Ising chain, with J₁, J₂, J₃ and h

An infinite chain has spins σ = ±1. The energy is the sum over i of w = J₁σᵢ₋₁σᵢ + J₂σᵢ₋₂σᵢ + J₃σᵢ₋₃σᵢ − hσᵢ. Bound the least energy per site, E₀, over all sequences, for (J₁, J₂, J₃, h) = (−3, 3, 1, 4), (2, 2, 1, 6) and (3, 2, 2, 6).

A sequence is a walk v → v′ on 8 states, the last three symbols, and w(x) is the cost of appending x. For any function u, u(v′) − u(v) telescopes, so E₀ ≥ min [w + u(v′) − u(v)] over all steps. Any cycle's mean cost is an upper bound, and the best u reaches the minimum mean cycle.

For (−3, 3, 1, 4), no step is cheaper than appending + to −−+, so E₀ ≥ −3 − 3 − 1 − 4 = −11.

v | w(+) | w(−)
+++ | −3 | 3
++− | 3 | −3
+−+ | −9 | 9
+−− | −3 | 3
−++ | −5 | 5
−+− | 1 | −1
−−+ | −11 | 11
−−− | −5 | 5

Write the state as abd. A linear program finds the best polynomial u of each degree.
Karp's algorithm finds the cycle (+++−−), which gives E₀ ≤ −19/5. Gaps are relative to the full range of the energy per site, from the minimum to the maximum mean cycle, 44/5.
Degree 1, 3 coefficients: u = 2b gives E₀ ≥ −7, a gap of 36%.
Degree 2, 6 coefficients: u = (4a + 10b + 10d − ab + 7bd)/5 gives E₀ ≥ −19/5. Then no excess Δ = w + u(v′) − u(v) + 19/5 is negative:

v | u | Δ(+) | Δ(−)
+++ | 6 | 4/5 | 0
++− | −4/5 | 36/5 | 0
+−+ | −2/5 | 0 | 56/5
+−− | −8/5 | 0 | 24/5
−++ | 24/5 | 0 | 16/5
−+− | −2 | 32/5 | 16/5
−−+ | −12/5 | 0 | 76/5
−−− | −18/5 | 0 | 44/5

Δ vanishes along +−− → −−+ → −++ → +++ → ++− → +−−, which repeats (+++−−), so E₀ = (J₁ − 3J₂ − 3J₃ − h)/5 = −19/5. No other cycle ties. A cheapest fault, …(+++−−) ++++−− (+++−−)…, pays 4/5 on +++ → +++. Now vary J₂ alone. As E₀ is concave, certificates at the crossings and limits (not shown) prove the whole table.

a ground state | E₀ | range
(+) | J₂ − 6 | J₂ ≤ 5/2
(+++−−) | (−10 − 3J₂)/5 | 5/2 ≤ J₂ ≤ 5
(++−−) | −J₂ | J₂ ≥ 5

For (2, 2, 1, 6), no step is cheaper than appending + to −−−, so E₀ ≥ −2 − 2 − 1 − 6 = −11.

v | w(+) | w(−)
+++ | −1 | 1
++− | −5 | 5
+−+ | −5 | 5
+−− | −9 | 9
−++ | −3 | 3
−+− | −7 | 7
−−+ | −7 | 7
−−− | −11 | 11

Karp's algorithm finds the cycle (+++−), which gives E₀ ≤ −3. Gaps are relative to the full range, 14.
Degree 1, 3 coefficients: u = b + 3d gives E₀ ≥ −5, a gap of 14%.
Degree 2, 6 coefficients: u = (2a + 5b + 7d − ab − ad − 2bd)/2 gives E₀ ≥ −3. Then no excess Δ = w + u(v′) − u(v) + 3 is negative:

v | u | Δ(+) | Δ(−)
+++ | 5 | 2 | 0
++− | 1 | 0 | 2
+−+ | 3 | 0 | 4
+−− | −5 | 0 | 8
−++ | 5 | 0 | 2
−+− | −1 | 0 | 6
−−+ | 1 | 0 | 8
−−− | −9 | 2 | 14

Δ vanishes along ++− → +−+ → −++ → +++ → ++−, which repeats (+++−), so E₀ = −h/2 = −3. No other cycle ties. A cheapest fault, …(+++−) ++− (+++−)…, pays 2 on −++ → ++−. Now vary J₃ alone.

a ground state | E₀ | range
(++−) | (3J₃ − 10)/3 | J₃ ≤ 1/3
(+++−) | −3 | 1/3 ≤ J₃ ≤ 5/3
(+++−−) | (−10 − 3J₃)/5 | 5/3 ≤ J₃ ≤ 5
(+−) | −J₃ | J₃ ≥ 5

For (3, 2, 2, 6), no step is cheaper than appending + to −−−, so E₀ ≥ −3 − 2 − 2 − 6 = −13.

v | w(+) | w(−)
+++ | 1 | −1
++− | −5 | 5
+−+ | −3 | 3
+−− | −9 | 9
−++ | −3 | 3
−+− | −9 | 9
−−+ | −7 | 7
−−− | −13 | 13

Karp's algorithm finds the cycle (+−), which gives E₀ ≤ −3. Gaps are relative to the full range, 16.
Degree 1, 3 coefficients: u = 3d gives E₀ ≥ −7, a gap of 25%.
Degree 2, 6 coefficients: u = 2a + 3b + 4d − ab − ad − 2bd gives E₀ ≥ −3. Then no excess Δ = w + u(v′) − u(v) + 3 is negative:

v | u | Δ(+) | Δ(−)
+++ | 5 | 4 | 0
++− | 3 | 0 | 0
+−+ | 5 | 0 | 0
+−− | −5 | 0 | 4
−++ | 5 | 0 | 4
−+− | −1 | 0 | 8
−−+ | 1 | 0 | 8
−−− | −13 | 4 | 16

Δ vanishes along −+− → +−+ → −+−, which repeats (+−), so E₀ = J₂ − J₁ − J₃ = −3. Other cycles, such as (+++−) and (+++−−), have no excess either. In all, 9 steps on 7 states lie on such cycles. The largest eigenvalue of their adjacency matrix is the root 1.3247 of x³ − x − 1, whose logarithm, 0.281, is the residual entropy per site. Now vary h ≥ 0 alone.

a ground state | E₀ | range
(+−) | −3 | 0 ≤ h ≤ 6
(+++−) | −h/2 | 6 ≤ h ≤ 14
(+) | 7 − h | h ≥ 14